Quantum Max Cut on a graph with 9 vertices and 16 edges

On 9 qubits, hᵢⱼ = (1 − SWAPᵢⱼ)/2 projects on a singlet. Bound the top eigenvalue λ of Σ hᵢⱼ over the 16 edges 1–2, 1–3, 1–4, 2–3, 2–5, 3–4, 3–7, 4–5, 4–6, 5–6, 5–9, 6–7, 6–8, 7–8, 7–9, 8–9.

Bounds are rounded outwards (lower ones down, upper ones up). Percentages come from the printed bounds, and the share of λ that the matching achieves is rounded down.

Any state's score bounds λ from below. A maximum cut, {1,3,5,6,9} | {2,4,7,8}, misses 1–3, 5–6, 5–9, 7–8, and scores 12/2 as a product state. Singlets on the matching 1–4, 3–7, 5–9, 6–8 leave 1/4 on the other edges, and score 4 + 12/4 = 7.

From above, a star of d edges has Σh ≤ (d+1)/2, so the positive parts of 2⟨h⟩ − 1 form a fractional matching. Its dual, yᵢ + yⱼ ≥ 1 with y = 1/2 on every vertex, gives λ ≤ (16 + 4.5)/2 = 10.25.

Squares of Hermitian operators are nonnegative, and expand by h² = h and {hᵢⱼ, hᵢₖ} = (hᵢⱼ + hᵢₖ − hⱼₖ)/2. Images are under (1 8)(2 9)(3 7)(4 6).
  (3 − 2(h₁₂ + h₁₄) − h₁₃)² = 9 − 5(h₁₂ + h₁₄) − 3h₁₃ − (h₂₃ + h₃₄) − 2h₂₄, weight 17, 2 images
  (9 − 5(h₁₂ + h₂₅) − 4h₂₃)² = 81 − 42.5(h₁₂ + h₂₅) − 36h₂₃ − 10(h₁₃ + h₃₅) − 12.5h₁₅, weight 5, 2 images
  (5 − h₁₃ − 2(h₂₃ + h₃₄) − 3h₃₇)² = 25 − 5.5h₁₃ − 10(h₂₃ + h₃₄) − 13.5h₃₇ − (h₁₂ + h₁₄) − 1.5h₁₇ − 2h₂₄ − 3(h₂₇ + h₄₇), weight 11, 2 images
  (7 − 4h₁₄ − 2h₃₄ − 3(h₄₅ + h₄₆))² = 49 − 24h₁₄ − 14h₃₄ − 19.5(h₄₅ + h₄₆) − 4h₁₃ − 6(h₁₅ + h₁₆) − 3(h₃₅ + h₃₆) − 4.5h₅₆, weight 3, 2 images
  (4 − 2(h₂₅ + h₅₉) − (h₄₅ + h₅₆))² = 16 − 8(h₂₅ + h₅₉) − 4.5(h₄₅ + h₅₆) − (h₂₄ + h₂₆ + h₄₉ + h₆₉) − 2h₂₉ − 0.5h₄₆, weight 11
  (3 − 2(h₁₃ + h₁₄ + h₃₄))² = 9 − 6(h₁₃ + h₁₄ + h₃₄), weight 23, 2 images
  (3 − 2(h₄₅ + h₄₆ + h₅₆))² = 9 − 6(h₄₅ + h₄₆ + h₅₆), weight 31
The weighted sum is ≥ 0, with constant 2×17×9 + 2×5×81 + 2×11×25 + 2×3×49 + 11×16 + 2×23×9 + 31×9 = 2829. Dropping non-edges, each coefficient of −h should reach 307:
  1–2, 8–9: 17×5 + 5×42.5 + 11×1 = 308.5
  1–3, 7–8: 17×3 + 5×10 + 11×5.5 + 3×4 + 23×6 = 311.5
  1–4, 6–8: 17×5 + 11×1 + 3×24 + 23×6 = 306, short by 1 each
  2–3, 7–9: 17×1 + 5×36 + 11×10 = 307
  2–5, 5–9: 5×42.5 + 11×8 = 300.5, short by 6.5 each
  3–4, 6–7: 17×1 + 11×10 + 3×14 + 23×6 = 307
  3–7: 2×11×13.5 = 297, short by 10
  4–5, 5–6: 3×19.5 + 3×4.5 + 11×4.5 + 31×6 = 307.5
  4–6: 2×3×19.5 + 11×0.5 + 31×6 = 308.5
Since h ≤ 1, λ ≤ (2829 + 25)/307 < 9.2965.

Diagonalization certifies 8.34413 ≤ λ ≤ 8.34414. Measured from the lower end, the stars are 23% off and these squares 11%. At level k of a hierarchy, a semidefinite program finds the best sum of squares of degree-k polynomials in Paulis or swaps:
  Pauli level 1 (20 moments): λ ≤ 11.4120, 37% off
  swap level 1 (218 moments): λ ≤ 8.6744, 4.0% off
  Pauli level 2 (218 moments, 0.1 s): λ ≤ 8.5423, 2.4% off
  swap level 1 plus products of two edges (800 moments, 1 s): λ ≤ 8.34414, <0.001% off

Uncertified ⟨h⟩ at swap level 1 (in brackets, the top eigenstate), for one edge of each symmetry class: 0.72 (0.74) on 1–2, 0.17 (0.06) on 1–3, 0.66 (0.57) on 1–4, 0.49 (0.60) on 2–3, 0.63 (0.55) on 2–5, 0.60 (0.75) on 3–4, 0.73 (0.52) on 3–7, 0.47 (0.42) on 4–5, 0.44 (0.46) on 4–6. The relaxation puts 12.318 on the 36 pairs within {1…9}, where a total spin ≥ 1/2 allows (9 − 1)(9 + 3)/8 = 12. That constraint alone gives 8.5241, closing 46% of the gap.

Total spin 9/2 scores 0. For each lower total spin S, the top eigenvalue, and its bound from swap level 1 with ⟨hS²⟩ = S(S+1)⟨h⟩ imposed:
  S = 7/2, irrep [8,1], dimension 9 − 1 = 8: x/2 ≈ 3.089, where x³ − 11x² + 34x − 26 = 0; bound 3.157
  S = 5/2, irrep [7,2], dimension 36 − 9 = 27: 5.604; bound 5.785
  S = 3/2, irrep [6,3], dimension 84 − 36 = 48: 7.263; bound 7.532
  S = 1/2, irrep [5,4], dimension 126 − 84 = 42: 8.344; bound 8.519
Only S = 1/2 has a bound reaching λ.

By the printed squares alone, the matching achieves 7/9.2965 ≥ 75.2% of λ.